Bounds on ground-state correlations in the spinless t–V model on a chain with four-rings and four sites per cell at n = 1/2

Spinless fermions move on an infinite one-dimensional lattice with sites A, B, C and D in each cell. Each cell's bonds, with the far end's cell offset in brackets, are of five types:
  α: A–C
  β: B–D
  γ: C–D
  δ: A–D(1), D–A(1)
  ζ: C–C(1)
Coordination numbers are 3 for A, 1 for B, and 4 for C and D.

  H = Σ_bonds [−t T_ij + V q_i q_j],

with T_ij = c†_i c_j + h.c. and q_i = n_i − ½. Here t = 1 and V = 1. There are n = 1/2 fermions per site, or 2 per cell, and e is the ground-state energy per site. What can be proved about ⟨q(A0) q(D1)⟩ and ⟨T(A0,D1)⟩ and about other local means, in any ground state averaged over the translations and point symmetries of H? Sites are named by position, so B1 is site B of cell 1.

Bounds and proved ranges are rounded outwards (lower ends down, upper ends up). Percentages and ratios come from the printed numbers.

Averaging also over the particle–hole symmetry changes none of the means bounded here. The state's expectation values (moments) have the given density, and obey four more kinds of constraint. Minimizing and maximizing a mean over all symmetric moments that do so is a semidefinite program, whose dual certifies the range.

Positivity: ⟨O†O⟩ ≥ 0 for every O on one bond, and for all linear combinations of the following. Operators are taken from windows: those of radius 0 to 5, counted in bonds, around the sites C0 C1 hold 2, 8, 16, 24, 32 and 40 sites. The largest supplies c_i. That of radius 2 supplies n_i; c†_i c_j; c_i c_j; q_i c_j. Here a pair i, j is a bond. Adjoints are included. Positivity is also imposed for all O on the sites A0 B0 C0 D0 A1 C1. These involve 660 moments and give e ≥ −0.8347.

Energy: a ground state lies below every trial state. Uncorrelated sites, filled at random, have energy 0. A Hartree–Fock state in a doubled cell (densities that differ by up to 0.51 on equivalent sites) gives e ≤ −0.8000. Matrix-product states of bond dimension 16, 40 and 100 give e ≤ −0.8082, −0.8135 and −0.8142. So the moments' energy is held below −0.8142.

Stationarity: ⟨[H, O]⟩ = 0 for every number-conserving O. A search among O of low degree gave 21 independent equations with no new moments, raising the bound to −0.8334. An example follows.
O = q_k c†_i c_j − h.c., with i = D0, j = C0, k = B0, gives after merging equivalent terms
  −2⟨q(B0) q(C0)⟩ + 2⟨q(B0) q(D0)⟩ + 0.25⟨T(C0,D0)⟩ + ⟨q(B0) T(A0,D0)⟩ − ⟨q(D0) T(B0,C0)⟩ − 2⟨q(B0) T(C0,A1)⟩ + 2⟨q(B0) T(D0,C1)⟩ − ⟨q(A0) q(B0) T(C0,D0)⟩ + 2⟨q(B0) q(A1) T(C0,D0)⟩ − 2⟨q(B0) q(C1) T(C0,D0)⟩ = 0.
From the best trial state's unrounded means these terms are about −0.093, −0.361, 0.057, −0.023, 0.083, 0.031, 0.209, 0.006, 0.028 and 0.063, which cancel to three decimals. Without stationarity, the moments found at the lowest and highest ⟨q(A0) q(D1)⟩ make it −0.05 and 0.11.

Stability: the state is a ground state of H − μN for some chemical potential μ, so ⟨O†[H − μN, O]⟩ ≥ 0. This is imposed for linear combinations of one-site operators from the window of radius 2. Particle–hole symmetry allows μ = 0, so they may add or remove particles. For Hermitian O it is the sum rule ⟨[O, [H, O]]⟩ ≥ 0:
  O = q(A0) gives ⟨T(A0,C0)⟩ + 2⟨T(A0,D1)⟩ ≥ 0.

The table has the proved ranges as constraints are added, and then as some are weakened again.
constraints | ⟨q(A0) q(D1)⟩ | ⟨T(A0,D1)⟩ | seconds
single bonds and energy | −0.250 to 0.250 | −1.000 to 1.000 | <0.1
positivity and energy | −0.158 to −0.035 | 0.209 to 0.501 | 2
+ stationarity | −0.152 to −0.037 | 0.260 to 0.457 | 2
+ stability | −0.152 to −0.037 | 0.260 to 0.457 | 2
all four, with the mean-field ceiling −0.8000 | −0.168 to −0.017 | 0.230 to 0.490 | 2
no energy ceiling | −0.226 to −0.001 | 0.113 to 0.545 | 2
no energy ceiling and no stability | −0.250 to 0.250 | −0.646 to 0.645 | 1
For ⟨q(A0) q(D1)⟩, stationarity narrows the range by 6.5%. With no ceiling it is 2.0 times as wide, and there stability cuts 55% of the range. For ⟨T(A0,D1)⟩, stationarity narrows the range by 33%. With no ceiling it is 2.2 times as wide, and there stability cuts 67% of the range.

With all constraints, the proved ranges are these, beside uncertified values.
mean | bonds apart | proved range | best trial state | mean field
⟨T(A0,D1)⟩ | 1 | 0.260 to 0.457 | 0.348 | 0.358
⟨T(A0,C0)⟩ | 1 | 0.341 to 0.748 | 0.630 | 0.562
⟨T(C0,C1)⟩ | 1 | 0.183 to 0.499 | 0.344 | 0.355
⟨T(C0,D0)⟩ | 1 | 0.121 to 0.345 | 0.230 | 0.234
⟨T(B0,D0)⟩ | 1 | 0.524 to 0.851 | 0.785 | 0.745
⟨q(A0) q(D1)⟩ | 1 | −0.152 to −0.037 | −0.066 | −0.071
⟨q(A0) q(C0)⟩ | 1 | −0.199 to −0.076 | −0.138 | −0.134
⟨q(C0) q(D0)⟩ | 1 | −0.130 to −0.003 | −0.050 | −0.050
⟨q(B0) q(D0)⟩ | 1 | −0.213 to −0.112 | −0.180 | −0.180
⟨q(C0) q(C1)⟩ | 1 | −0.173 to −0.022 | −0.071 | −0.082
⟨q(D0) q(D2)⟩ | 2 | −0.068 to 0.132 | 0.014 | 0.026
⟨q(A0) q(B1)⟩ | 2 | −0.047 to 0.156 | 0.042 | 0.059
⟨q(A0) q(C1)⟩ | 2 | −0.044 to 0.149 | 0.039 | 0.052
⟨q(C0) q(C2)⟩ | 2 | −0.095 to 0.154 | 0.024 | 0.051
⟨q(A0) q(A2)⟩ | 2 | −0.118 to 0.171 | 0.026 | 0.060
⟨q(C0) q(D1)⟩ | 2 | −0.025 to 0.119 | 0.031 | 0.035

The ranges prove, for instance, ⟨T(B0,D0)⟩ > ⟨T(A0,D1)⟩, ⟨T(B0,D0)⟩ > ⟨T(C0,C1)⟩ and ⟨T(B0,D0)⟩ > ⟨T(C0,D0)⟩. They exclude none of the mean-field values. The energy itself is known to 2.4% of the 0.8142 gained over the uncorrelated sites: −0.8334 ≤ e ≤ −0.8142.